Ground-state energy of a 4:1:2 mixture of vortices with Z = 1, 12 and 20 in 2 dimensions

Classical vortices of the species P, Q and R, with charges Z = 1, 12 and 20, fill a plane in the proportions 4:1:2. The pair energy is −Z_i Z_j ln r. A rigid background of charge density −1 neutralizes them, so a formula unit takes the area 56. Bound E₀, the infimum of the energy per formula unit P₄QR₂ over all periodic arrangements, with any cell.

Bounds are rounded outwards (lower ones down, upper ones up). Gaps and other differences come from the printed bounds.

Spread each charge over a disc of radius a. That can only lower the repulsions, and the smeared system's field energy is nonnegative. Undoing the self-energy and the change in the background's attraction leaves (Z²/2)(ln a − 1/4) − πZa²/4 per particle (Onsager, Lieb and Narnhofer). With one radius for all, the best area is ΣZ²/ΣZ = 948/56, so a = 2.321 and E₀ ≥ 43.6 (bounds use the unrounded a). It's better to let each cover just the background that it neutralizes, which gives Z²(½ ln a − 3/8):
species | a | bound per particle | number
P | 0.56419 | −0.66119 | 4
Q | 1.9544 | −5.75364 | 1
R | 2.5231 | 35.10023 | 2
The sum is E₀ ≥ 61.802.

Neutral crystals can coexist as thick slabs, and their energies add. The table gives Ewald energies per particle. It has the pure crystals and the best compounds tried (overall or for this composition), whose free parameters are tuned within a range.
formula | structure type | if unmixed | change | value, at most
P | triangular | – | – | −0.660558
Q | triangular | – | – | −5.663815
R | triangular | – | – | 35.349742
P₂R | centred honeycomb | 11.342875 | −0.061 | 11.281463
P₄Q | squares in squares | −1.661209 | 4.1×10⁻⁵ | −1.661168
P₄R | squares in squares | 6.541502 | −0.038 | 6.503370
P₆Q | triangles in triangles | −1.375309 | −0.0018 | −1.377118
The lowest combination with the right composition is Q + 2 P₂R, with E ≤ 62.025. Here P₂R is p6mm with a = 5.040, R at (0, 0), P at (1/3, 2/3). This state is 0.223 above the better smearing bound. Overlaps account (from unrounded values) for 11.6% (P–R), 5.1% (Q–Q) and under 0.1% (R–R), and field energy for the rest.

More generally, replace each pair energy by a smooth h_ij(r) that is no larger. If the matrix of Fourier transforms ĥ_ij(k) is positive semidefinite, the sum of h over all pairs and self-pairs is a sum of squares over k, so keeping k = 0 alone gives E₀ ≥ [Σ n_i n_j ∫(h_ij − v_ij)/56 − Σ n_i h_ii(0)]/2, where n = 4, 1, 2 and v_ij is the true pair energy. A semidefinite program takes h_ij as a Gaussian-smoothed pair energy plus a polynomial in r² times a Gaussian, and interval arithmetic verifies it. Its dual is the relaxed optimum, a set of neighbour shells (uncertified, and counted only above 0.02 neighbours) that no crystal need have. The uniform discs aren't among these functions, which is why a low degree can do worse. The table has the nearest shell of the pairs with R. Gaps are relative to ΣZ² = 948, the coupling of a formula unit.
method | R around P | R around Q | R around R | lower bound | gap | seconds (per Gaussian width)
one radius | – | – | – | 43.6 | 1.9% | –
own radii | – | – | – | 61.802 | 0.024% | –
degree 3 | – | 4.27 at 4.64 | 13.4 at 5.46 | 57.70 | 0.46% | 1.5
degree 7 | 1.94 at 3.04 | 2.42 at 4.35 | 4.73 at 4.90 | 61.748 | 0.029% | 2.9
degree 15 | 2.25 at 2.99 | 2.41 at 4.35 | 4.53 at 4.92 | 61.885 | 0.015% | 4.6
degree 25 | 2.22 at 2.99 | 2.06 at 4.35 | 4.7 at 4.92 | 61.889 | 0.014% | 12
So 61.889 ≤ E₀ ≤ 62.025. For comparison, Q has 6 Q around Q at 3.72; P₂R has 3 P around P at 2.91, 3 R around P at 2.91 and 6 R around R at 5.04.

Do the species mix? For one species with Z = 1 at density 1, the same method proves an energy ε of at least −0.6605588 per particle. By scaling, a fully separated state, whatever its crystals, has E ≥ Σ n Z²(ε + ¼ ln Z) ≥ 62.393, and the pure crystals above give E ≤ 62.394. The combination above is lower, so mixing saves between 0.368 and 0.505 per formula unit.